Electron capture from hydrogen (n = 2) into Si¹³⁺ (n = 17)

An electron in ℝ³ has H = −½Δ − 14/r_A − 1/r_B in atomic units, with A and B fixed R apart. In ξ = (r_A+r_B)/R and η = (r_B−r_A)/R, the level 17uσ of SiH¹⁴⁺ has axial angular momentum m = 0, one node in ξ and 15 nodes in η, and 18vσ has one more in η (the names are those of the united atom). How close do their energies E come for 47 ≤ R ≤ 65?

Bounds are rounded outwards (lower ones down, upper ones up). Percentages and the tables' bounds on the gap come from the printed numbers.

A's n = 17 parabolic state with n₁ = 1, n₂ = 15 has E ≈ −0.3391 − 1/R − 51/(2R²) − 654.7/R³, and B's n = 2 state with n₂ = 0 has E ≈ −1/8 − 14/R + 42/R² − 84/R³. To order 1/R these uncertified curves meet at 13/(495/2312) = 60.7, and with all their terms at 54.0. Their combinations have 15 + 0 = 15 or 16 nodes in η.

With E = −2p²/R², 2r_Ar_B(H−E) is the sum of X = −∂(ξ²−1)∂ + p²(ξ²−1) − 15Rξ on ξ > 1 and Y = −∂(1−η²)∂ + p²(1−η²) − 13Rη on |η| < 1. Both levels use X's second eigenvalue α, with Y's 16th or 17th β. Those never coincide, so 17uσ and 18vσ can't cross. As α + β grows with p and vanishes at a level, the level is above a trial energy exactly when α + β > 0 there. On Laguerre and Legendre series, X and Y are diagonal plus a sum of squares. Dropping the squares beyond a cut gives exact floors under α and β, and zeroing the coefficients beyond it gives ceilings.
At R = 53.19 and p = 23.05, 17uσ has α ≤ −716.5 and β ≤ 716.4, so α + β ≤ −0.1, and 18vσ has α ≥ −716.53 and β ≥ 716.77, so α + β ≥ 0.24. In Y, 531.3(1−η²) − 691.5η crests at η = −0.65 with the value 756.3, 39.9 above 17uσ's β ≈ 716.4, so the electron has to tunnel from B to A.

At 53.19, cuts at N Laguerre and L Legendre terms give:
N | L | 17uσ | 18vσ | apart by at least | time
3 | 32 | [−0.690, −0.369] | [−0.602, −0.344] | overlap | 20 ms
4 | 35 | [−0.470, −0.374] | [−0.430, −0.362] | overlap | 20 ms
5 | 38 | [−0.3821, −0.3754] | [−0.3771, −0.3726] | overlap | 20 ms
5 | 41 | [−0.3772, −0.3756] | [−0.3766, −0.3751] | overlap | 30 ms
6 | 45 | [−0.375789, −0.375767] | [−0.375281, −0.375257] | 0.000486 | 30 ms
7 | 45 | [−0.375771, −0.375768] | [−0.375262, −0.375258] | 0.000506 | 30 ms

From 47 to 65 the two trade places. The last column has each one's probability (uncertified) of being on B's side of the crest in Y's potential.
R | 17uσ | 18vσ | gap ≤ | on B
47 | [−0.408, −0.407] | [−0.387, −0.386] | 0.022 | 0.99, 0.04
52.9 | [−0.3769, −0.3768] | [−0.3759, −0.3758] | 0.0011 | 0.92, 0.08
53.1 | [−0.37608, −0.37607] | [−0.37550, −0.37549] | 0.00059 | 0.71, 0.29
53.19 | [−0.3757688, −0.3757687] | [−0.3752594, −0.3752593] | 0.000510 | 0.46, 0.54
53.3 | [−0.37551, −0.37550] | [−0.37488, −0.37487] | 0.00064 | 0.19, 0.81
53.5 | [−0.3752, −0.3751] | [−0.3741, −0.3740] | 0.0012 | 0.04, 0.95
65 | [−0.365, −0.364] | [−0.332, −0.331] | 0.034 | <0.01, >0.99

A table says nothing between its rows, but the product RE falls as R grows, by the virial theorem. So on a stretch [x, y] the gap is at least (y × 18vσ's floor at y − x × 17uσ's ceiling at x)/y. For instance,
on [59.8, 65], (59.8×0.368 − 65×0.332)/65 ≥ 0.00656;
on [56.9, 59.8], (56.9×0.371 − 59.8×0.349)/59.8 ≥ 0.00400;
on [55.3, 56.9], (55.3×0.372 − 56.9×0.36)/56.9 ≥ 0.00153;
on [53.202, 53.243], (53.202×0.37573 − 53.243×0.37509)/53.243 ≥ 0.000350;
on [53.163, 53.202], (53.163×0.37585 − 53.202×0.37523)/53.202 ≥ 0.000344;
on [53.119, 53.163], (53.119×0.376 − 53.163×0.37534)/53.163 ≥ 0.000348;
on [49, 51], (49×0.3961 − 51×0.3789)/51 ≥ 0.00166;
on [47, 49], (47×0.407 − 49×0.383)/49 ≥ 0.00738.
21 stretches prove a gap of at least 0.000300, 37 stretches (1.4 s) prove 0.000470, and 66 stretches (2.5 s) prove 0.000500. So the least gap is in [0.000500, 0.000510], which fixes it to 2.0%; its top end is 0.41% of hydrogen's n = 2 binding energy.

The slopes of the two series differ by 13/R² − 135/R³ − 1712/R⁴ = 0.00348 at R = 53.2. With that, Landau–Zener theory (no bound) gives even odds of capture in one passage at the radial speed π(0.000510)²/(2 ln 2 × 0.00348) = 0.00017.